Conserved strings in an Ising model with transverse fields on some sites on a pentagon

Each site has a spin ½ with Pauli matrices X, Y, Z, and a string is a product of these. Find the lowest eigenvalue E₀, and the next, of
  (a) H = Z₁Z₂ + 3Z₁Z₅ + Z₂Z₃ + 3Z₃Z₄ + 3Z₄Z₅ − 3X₁
  (b) H = −Z₁Z₂ − Z₁Z₅ − Z₂Z₃ − Z₃Z₄ − Z₄Z₅ − 3X₃
  (c) H = −Z₁Z₂ − Z₁Z₅ − Z₂Z₃ − Z₃Z₄ − Z₄Z₅ − X₂ − 2X₅

Lower bounds are rounded down. Percentages come from the rounded numbers as printed.

(a) A sum Σ aP of mutually anticommuting strings squares to Σ a², so it is at least −√(Σ a²). Splitting the terms into such groups,
  −3X₁ + 3Z₁Z₅ ≥ −√(9 + 9) = −3√2
  Z₁Z₂ + Z₂Z₃ + 3Z₃Z₄ + 3Z₄Z₅ ≥ −8 (term by term)
and E₀ ≥ −8 − 3√2 ≥ −12.2427.

The independent strings q₁ = Z₂Z₃, q₂ = Z₃Z₄ and q₃ = Z₂Z₅ commute with each other and with every term, so each can be set to ±1. Since Z₁Z₅ = q₃·Z₁Z₂, Z₂Z₃ = q₁, Z₃Z₄ = q₂, Z₄Z₅ = q₁q₂q₃,
  H = q₁ + 3q₂ + 3q₁q₂q₃ + (1 + 3q₃)Z₁Z₂ − 3X₁.
Here Z₁Z₂ and X₁ anticommute. In a sector their sum is traceless, and gives a square root with either sign.

Each row is a sector. Its lowest level is the constant, if any, minus the length of each vector of coefficients.
q₁ q₂ q₃ | constant | coefficients of Z₁Z₂, X₁ | lowest level
+ + + | 7 | (4, −3) | 2
+ + − | 1 | (−2, −3) | 1 − √13 ≈ −2.606
+ − + | −5 | (4, −3) | −10
+ − − | 1 | (−2, −3) | 1 − √13 ≈ −2.606
− + + | −1 | (4, −3) | −6
− + − | 5 | (−2, −3) | 5 − √13 ≈ 1.394
− − + | −1 | (4, −3) | −6
− − − | −7 | (−2, −3) | −7 − √13 ≈ −10.606

Each choice of the q's and of the roots' signs holds two states. So E₀ = −7 − √13 ≈ −10.6056, with two states. The next level is −10, and the gap is −3 + √13 ≈ 0.6056. The first bound was 15% too low.

(b) Grouping the terms,
  −3X₃ − Z₂Z₃ ≥ −√(9 + 1) = −√10
  −Z₁Z₂ − Z₃Z₄ − Z₁Z₅ − Z₄Z₅ ≥ −4 (term by term)
and E₀ ≥ −4 − √10 ≥ −7.1623.

The independent strings q₁ = Z₁Z₂, q₂ = Z₂Z₄ and q₃ = Z₁Z₅ commute with each other and with every term, so each can be set to ±1. Since Z₃Z₄ = q₂·Z₂Z₃, Z₁Z₂ = q₁, Z₁Z₅ = q₃, Z₄Z₅ = q₁q₂q₃,
  H = −q₁ − q₃ − q₁q₂q₃ + (−1 − q₂)Z₂Z₃ − 3X₃.
Here Z₂Z₃ and X₃ anticommute. In a sector their sum is traceless, and gives a square root with either sign.

q₁ q₂ q₃ | constant | coefficients of Z₂Z₃, X₃ | lowest level
+ + + | −3 | (−2, −3) | −3 − √13 ≈ −6.606
+ + − | 1 | (−2, −3) | 1 − √13 ≈ −2.606
+ − + | −1 | (0, −3) | −4
+ − − | −1 | (0, −3) | −4
− + + | 1 | (−2, −3) | 1 − √13 ≈ −2.606
− + − | 1 | (−2, −3) | 1 − √13 ≈ −2.606
− − + | −1 | (0, −3) | −4
− − − | 3 | (0, −3) | 0

Each choice of the q's and of the roots' signs holds two states. So E₀ = −3 − √13 ≈ −6.6056, with two states. The next level is −4, and the gap is −1 + √13 ≈ 2.6056. The first bound was 8.4% too low.

(c) Grouping the terms,
  −X₂ − Z₁Z₂ ≥ −√(1 + 1) = −√2
  −2X₅ − Z₁Z₅ ≥ −√(4 + 1) = −√5
  −Z₂Z₃ − Z₃Z₄ − Z₄Z₅ ≥ −3 (term by term)
and E₀ ≥ −3 − √2 − √5 ≥ −6.6503.

The independent strings q₁ = Z₁Z₃ and q₂ = Z₁Z₄ commute with each other and with every term, so each can be set to ±1. Since Z₂Z₃ = q₁·Z₁Z₂, Z₄Z₅ = q₂·Z₁Z₅, Z₃Z₄ = q₁q₂,
  H = −q₁q₂ + (−1 − q₁)Z₁Z₂ − X₂ + (−1 − q₂)Z₁Z₅ − 2X₅.
Here Z₁Z₂ and X₂ anticommute, and Z₁Z₅ and X₅ anticommute, while the two groups commute. In a sector both groups and their product are traceless, so each gives a square root with either sign.

q₁ q₂ | constant | coefficients of Z₁Z₂, X₂ | coefficients of Z₁Z₅, X₅ | lowest level
+ + | −1 | (−2, −1) | (−2, −2) | −1 − 2√2 − √5 ≈ −6.064
+ − | 1 | (−2, −1) | (0, −2) | −1 − √5 ≈ −3.236
− + | 1 | (0, −1) | (−2, −2) | −2√2 ≈ −2.828
− − | −1 | (0, −1) | (0, −2) | −4

Each choice of the q's and of the roots' signs holds two states. So E₀ = −1 − 2√2 − √5 ≈ −6.0645, with two states. The next level is −4, and the gap is −3 + 2√2 + √5 ≈ 2.0645. The first bound was 9.7% too low.